Entropy of a five-colour plaquette model on the square lattice

Each site of the infinite square lattice has one of the colours a, b, c, d, e. Counting the distinct colours in it, each 2×2 block has Boltzmann weight 1 with two colours; and is otherwise forbidden. Bound κ = lim Z^(1/N), where Z sums these weights on a rectangle of N sites with free boundaries. The entropy per site is ln κ.

Bounds are rounded outwards (lower ones down, upper ones up). Gaps and percentages come from the printed numbers.

Let λₙ and μₙ be the growth factors of Z per row on an open strip and on a cylinder, with rows of n sites. Building Z column by column instead uses a matrix S that is symmetric, because the weights are mirror symmetric. Rayleigh's principle for S, with half of a strip as trial vector, gives κ^(n−m) ≥ λₙ/λₘ for odd m < n, and tr Sⁿ gives κⁿ ≤ μₙ for even n (Calkin–Wilf).

Each growth factor is the top eigenvalue of a transfer matrix T. Rows equivalent under spatial symmetry or any permutation of the states form one class. Entry (i, j) sums the weights of all rows of class j that can follow one of class i. Rows that are forbidden, or that nothing can follow, are left out.

Strip of 1, on a alone: λ₁ = 5.
Strip of 2, on aa, ab: T = [4 8; 2 2], so λ₂ = 3 + √17 ≈ 7.1231. Closing it changes nothing, so μ₂ = λ₂.
Strip of 3, on aaa, aab, aba, abc: T = [4 8 8 12; 1 6 2 3; 2 4 2 0; 1 2 0 1] maps (56, 21, 20, 9) to (660, 249, 236, 107), so 660/56 ≤ λ₃ ≤ 107/9. Numerically, λ₃ ≈ 11.826.
Cylinder of 3, on aaa, aab, abc: T = [4 12 0; 1 5 0; 0 0 1], so μ₃ = 8.
Strip of 4, on aaaa, aaab, aaba, aabb, aabc, abab, abac, abba, abbc, abca, abcd: T = [4 8 8 0 24 8 24 4 0 0 0; 1 2 6 4 6 2 6 1 0 0 0; 1 6 3 1 3 2 3 2 3 0 0; 0 8 2 1 0 2 6 2 6 3 6; 1 2 1 0 3 0 1 0 1 1 2; 2 4 4 2 0 2 0 2 0 0 0; 1 2 1 1 1 0 1 0 1 0 0; 1 2 4 2 0 2 0 1 0 0 0; 0 0 2 2 2 0 2 0 0 0 0; 0 0 0 1 2 0 0 0 0 1 0; 0 0 0 1 2 0 0 0 0 0 1] maps (92, 36, 32, 32, 13, 31, 13, 22, 9, 3, 3) to (1872, 724, 647, 649, 266, 626, 263, 440, 180, 61, 61), so 440/22 ≤ λ₄ ≤ 266/13. Numerically, λ₄ ≈ 20.232.
Cylinder of 4, on aaaa, aaab, aabb, aabc, abab, abac, abcd: T = [4 16 0 0 8 24 0; 1 8 2 0 2 3 0; 0 4 3 0 2 0 0; 0 0 0 2 0 0 0; 2 8 4 0 2 0 0; 1 2 0 0 0 1 0; 0 0 0 0 0 0 1] has the characteristic factor x⁵ − 18x⁴ + 21x³ + 324x² − 500x + 16, so μ₄ ≈ 15.409.

Each eigenvalue lies between a Rayleigh quotient and the largest ratio (Tv)ᵢ/vᵢ of a positive vector (Collatz–Wielandt), and what follows uses those enclosures unrounded, or the exact values. The table takes the best m, and gives the least gap so far in ln κ over the entropy, Δ ≈ 0.61 per site. The time at n = 5 includes finding μ₅.
n | m | κ ≥ | κ ≤ | gap/Δ | time
2 | 1 | 1.4246 | 2.6690 | 103% | <0.01 s
3 | 1 | 1.5379 | – | 90% | <0.01 s
4 | 3 | 1.7107 | 1.9813 | 24% | 0.01 s
5 | 3 | 1.7390 | – | 21% | 0.04 s
6 | 5 | 1.7776 | 1.8759 | 8.8% | 0.2 s
7 | 5 | 1.7862 | – | 8.0% | 0.3 s
8 | 7 | 1.7986 | 1.8483 | 4.5% | 12 s

The trial vector may also weight the states a, b, c, d, e along each side of the strip: (0, 1, 1, 0, 0) lifts √(λ₃/λ₁) from 1.5379 to 1.8047, and (0, 1, 1, 0, 0) lifts √(λ₅/λ₃) from 1.7390 to 1.8232.

Altogether 1.8232 ≤ κ ≤ 1.8483, so 0.600 ≤ ln κ ≤ 0.615. Averaging each interaction independently, like Pauling, gives κ ≈ 5 × 28/125 = 1.1200, whose logarithm lies 80% of Δ below the lower bound.